Frustrating spins 1/2 on an 8-site fragment of the triangular lattice

All 8 sites have spin s = 1/2. H = Σ J Sᵢ·Sⱼ over 11 bonds:
J = 1 on 1–3, 2–3, 3–4, 4–5, 4–6, 6–7, 6–8
J = x on 1–2, 3–5, 5–6, 7–8
As x rises from 0, bound the first point x* at which the ground state's total spin changes.

Bounds are rounded outwards (lower ones down, upper ones up), and the intercepts and slopes of the states' lines are rounded up. Percentages come from the printed bounds.

Write H = A + xB. For x ≤ 0, Lieb–Mattis applies to the sublattices {1,2,4,7,8} and {3,5,6}, of spins 5×1/2 = 5/2 and 3×1/2 = 3/2, so S = 1. Let E be the lowest energy with S = 1, and F that of the other 4 sectors. Certified diagonalization (<0.1 s) gives, at x = 0:
S | multiplets | energy ≥ | slope ⟨B⟩ ≤
0 | 14 | −2.909 | 0.767
1 | 28 | −2.969 | 0.844
2 | 20 | −2.308 | 0.477
3 | 7 | −0.657 | 0.892
4 | 1 | 1.749 | 1.001

Split B into solvable pieces, with S(…) summing spins:
  S₅·S(3,6) ≥ −(1/2)×(1 + 1) = −1
  S₁·S₂ ≥ −(1/2)×(1/2 + 1) = −0.75; likewise S₇·S₈
So B ≥ −1 − 2×0.75 = −2.5. By Weyl, F ≥ −2.909 − 2.5x while E's state at x = 0 gives E ≤ −2.968 + 0.844x, so x* ≥ 0.059/3.344 ≥ 0.0176.

E and F are concave, so they lie above their chords and below their states' lines ⟨A⟩ + x⟨B⟩. The spin holds while one of E's lines is under F's chords, and has changed once one of F's lines is under E's chords. A coarse scan first finds the spin changed at x = 1, so start there.
x = 1: E ≥ −2.68 with line −1.341 − 1.338x, and F ≥ −3.251 (S = 0) with line −0.749 − 2.499x.
  −2.968 + 0.844x minus F's chord is −0.059 at 0 and 1.127 at 1, so x* ≥ 1×0.059/1.186 ≥ 0.049.
  −0.749 − 2.499x minus E's chord is 2.22 at 0 and −0.568 at 1, so x* ≤ 1×2.22/2.788 ≤ 0.80.
x = 0.5: E ≥ −2.569 with line −2.939 + 0.741x, and F ≥ −2.547 (S = 0) with line −2.882 + 0.671x.
  [0, 0.5] is safe: at worst, at 0.5, −2.568 < −2.547.
  −2.939 + 0.741x minus F's chord is −0.0215 at 0.5 and 1.053 at 1, so x* ≥ 0.5 + 0.5×0.0215/1.0745 ≥ 0.51.
  −0.749 − 2.499x minus E's chord is 0.5705 at 0.5 and −0.568 at 1, so x* ≤ 0.5 + 0.5×0.5705/1.1385 ≤ 0.76.
x = 0.6: E ≥ −2.497 with line −2.92 + 0.708x, and F ≥ −2.481 (S = 0) with line −2.867 + 0.645x.
  [0.5, 0.6] is safe: at worst, at 0.6, −2.495 < −2.481.
  −2.92 + 0.708x minus F's chord is −0.0142 at 0.6 and 1.039 at 1, so x* ≥ 0.6 + 0.4×0.0142/1.0532 ≥ 0.60.
  −0.749 − 2.499x minus E's chord is 0.2486 at 0.6 and −0.568 at 1, so x* ≤ 0.6 + 0.4×0.2486/0.8166 ≤ 0.73.
x = 0.8: E ≥ −2.428 with line −1.515 − 1.14x, and F ≥ −2.751 (S = 0) with line −0.749 − 2.499x.
  −2.92 + 0.708x minus F's chord is −0.0142 at 0.6 and 0.3974 at 0.8, so x* ≥ 0.6 + 0.2×0.0142/0.4116 ≥ 0.606.
  −0.749 − 2.499x minus E's chord is 0.2486 at 0.6 and −0.3202 at 0.8, so x* ≤ 0.6 + 0.2×0.2486/0.5688 ≤ 0.688.
x = 0.65: E ≥ −2.4613 with line −2.9091 + 0.6891x, and F ≥ −2.4492 (S = 0) with line −2.8582 + 0.6295x.
  [0.6, 0.65] is safe: at worst, at 0.65, −2.461 < −2.450.
  −2.9091 + 0.6891x minus F's chord is −0.011985 at 0.65 and 0.39318 at 0.8, so x* ≥ 0.65 + 0.15×0.011985/0.405165 ≥ 0.654.
  −0.749 − 2.499x minus E's chord is 0.08795 at 0.65 and −0.3202 at 0.8, so x* ≤ 0.65 + 0.15×0.08795/0.40815 ≤ 0.683.
x = 0.7: E ≥ −2.4273 with line −2.8951 + 0.6684x, and F ≥ −2.5001 (S = 0) with line −0.7499 − 2.4999x.
  −2.9091 + 0.6891x minus F's chord is −0.011985 at 0.65 and 0.07337 at 0.7, so x* ≥ 0.65 + 0.05×0.011985/0.085355 ≥ 0.657.
  −0.7499 − 2.4999x minus E's chord is 0.086465 at 0.65 and −0.07253 at 0.7, so x* ≤ 0.65 + 0.05×0.086465/0.158995 ≤ 0.678.
x = 0.67: E ≥ −2.4476 with line −2.9038 + 0.6811x, and F ≥ −2.4366 (S = 0) with line −2.8542 + 0.6234x.
  [0.65, 0.67] is safe: at worst, at 0.67, −2.447 < −2.437.
  −2.9038 + 0.6811x minus F's chord is −0.010863 at 0.67 and 0.07307 at 0.7, so x* ≥ 0.67 + 0.03×0.010863/0.083933 ≥ 0.6738.
  −0.7499 − 2.4999x minus E's chord is 0.022767 at 0.67 and −0.07253 at 0.7, so x* ≤ 0.67 + 0.03×0.022767/0.095297 ≤ 0.6772.

So 0.6738 ≤ x* ≤ 0.6772. The width is 0.50% of the lower end, and Weyl's bound reached 2.6% of that end. To first order in x, S = 0 would cross at (−2.909 + 2.969)/(0.844 − 0.767) ≈ 0.779. Classical spins start to cant near 0.333. Further diagonalization finds a ground state with S = 0 at x = 0.679, 1, 1.5, 2, 3, 5 and 10.